Boundary terms in a cluster bound for the infinite-U Hubbard model on a chain with triangles and four sites per cell at n = 7/8

Spin-½ electrons move on an infinite one-dimensional lattice with sites A, B, C and D in each cell, and the operators c are projected so that no site is doubly occupied. Each cell's bonds, with the far end's cell offset in brackets, are of five types:
  α: A–B
  β: B–C
  γ: B–D
  δ: C–D
  ζ: C–C(1)
Coordination numbers are 1 for A, 3 for B, 4 for C, and 2 for D.

  H = −Σ_bonds t T_ij,

with T_ij = Σ_σ (c†_iσ c_jσ + h.c.) and n_i = n_i↑ + n_i↓. Here t = 1. There are n = 7/8 electrons per site, or 7/2 per cell, and e is the ground-state energy per site.

Take the cluster A0 B0 C0 D0 B1 C1, with sites numbered 1 to 6 in that order. Sites are named by position, so B1 is site B of cell 1. Which equalities between the means of equivalent operators raise its lower bound on e most, starting from equal weights?

Bounds are rounded outwards (lower ones down, upper ones up), and a tiny safety margin can shift even round values. Gaps and percentages come from the printed numbers.

Averaging a ground state over the lattice's symmetries keeps its energy and gives equivalent terms equal means. So if a cluster operator h has the same total coefficient, for each type of term, as one cell of H − μ Σ n_i, then 4e − 3.5μ = ⟨h⟩, which is at least the lowest level λ of h over all sectors of particle number and Sᶻ. Each bound has its own best μ, and a cluster's means refer to a mixture of the lowest states of h with the right density. The cluster has the bonds α 12, β 23 56, γ 24, δ 34, ζ 36. Equal weights give
  h = −(T_12 + T_24 + T_34 + T_36) − 0.5(T_23 + T_56) − μ[(n_1 + n_4) + 0.5(n_2 + n_3 + n_5 + n_6)],
and e ≥ −0.4070 at μ ≈ 3.26. The largest sector has 90 states. Some of the means that should agree are (uncertified)
  T_23 0.556, T_56 0.099;
  n_2 0.779, n_5 0.985;
  n_3 0.651, n_6 0.839.

Upper bounds come from trial states. Uncorrelated sites, filled at random, have energy 0. A Fermi sea with one fixed spin direction on each site (a net spin of 0.44 per site) gives e ≤ −0.2599. Matrix-product states of bond dimension 16 and 40 give e ≤ −0.3368 and −0.3375. A gap is the distance from a lower bound to −0.3375, relative to the energy 0.3375 gained over the uncorrelated sites.

If operators F and G are equivalent in the lattice, a multiple of F − G may be added to h, and the best one forces ⟨F⟩ = ⟨G⟩. We write S_i for the spin at i and S_ij = ½ c†_i σ c_j + h.c. (σ being the Pauli matrices). For the five types of operator whose means disagree most, among simple ones on up to three orbitals, imposing just the most violated relation gives
  n_5 T_23 − n_2 T_56, with mean 0.457: e ≥ −0.3826;
  T_23 − T_56, with mean 0.457: e ≥ −0.3826;
  n_6 T_23 − n_3 T_56, with mean 0.457: e ≥ −0.3826;
  n_5 n_6 − n_2 n_3, with mean 0.394: e ≥ −0.3849;
  n_5 − n_2, with mean 0.206: e ≥ −0.3866.
Each step below makes such trials and keeps the best, reoptimizing all coefficients. An arrow is a translation, and ~ another symmetry.
step | F | G | their sites | ⟨F⟩, ⟨G⟩ before | both after | lower bound | its rise as a share of the starting gap
1 | n_5 T_23 | n_2 T_56 | B1 B0 C0 ~ B0 B1 C1 | 0.556, 0.099 | 0.344 | −0.3826 | 35%
2 | S_2·S_36 | S_5·S_36 | B0 C0 C1 ~ B1 C0 C1 | 0.000, −0.053 | 0.000 | −0.3826 | 0%
3 | n_2 n_6 | n_3 n_5 | B0 C1 ~ C0 B1 | 0.607, 0.575 | 0.591 | −0.3824 | 0.3%
4 | S_5·S_6 | S_2·S_3 | B1 C1 → B0 C0 | −0.005, −0.065 | −0.045 | −0.3824 | 0%

Steps 1, 2, 3 and 4 bring in operators that h did not contain. Rounded to three decimals, which removes steps 2 and 4, the final certificate, at μ = 3.059, adds to h
  0.371(n_5 T_23 − n_2 T_56) + 0.049(n_2 n_6 − n_3 n_5).
With 0, 1, 2, … electrons the lowest levels are about 0.00, −4.28, −7.62, −10.02, −11.52, −12.236, −12.236. The proved minimum gives e ≥ [−12.2361 + 3.059 × 3.5]/4 = −0.3824.

Optimizing the weights of H's terms imposes 3 relations and gives −0.3824. Whole families add next to nothing to that. The trials were of T_ij, n_i n_j, S_i·S_j, n_k T_ij, S_k·S_ij, n_k n_i n_j and n_k S_i·S_j, alone and in combination.

The gap 0.0449 of the best bound splits among the terms of H by the difference of their uncertified means:
term | coefficient per site | mean in the bound | in the best trial state | part of the gap
T_ij on α bonds | −0.25 | 0.062 | 0.100 | −0.010
T_ij on β bonds | −0.25 | 0.346 | 0.347 | −0.0003
T_ij on γ bonds | −0.25 | 0.176 | 0.230 | −0.014
T_ij on δ bonds | −0.25 | 0.318 | 0.312 | 0.002
T_ij on ζ bonds | −0.25 | 0.627 | 0.361 | 0.067

Result: −0.3824 ≤ e ≤ −0.3375, a gap of 13%. The lower bound comes from step 4, as worked above. The best mean-field energy found, −0.2599, is too high by 0.0776 to 0.1225.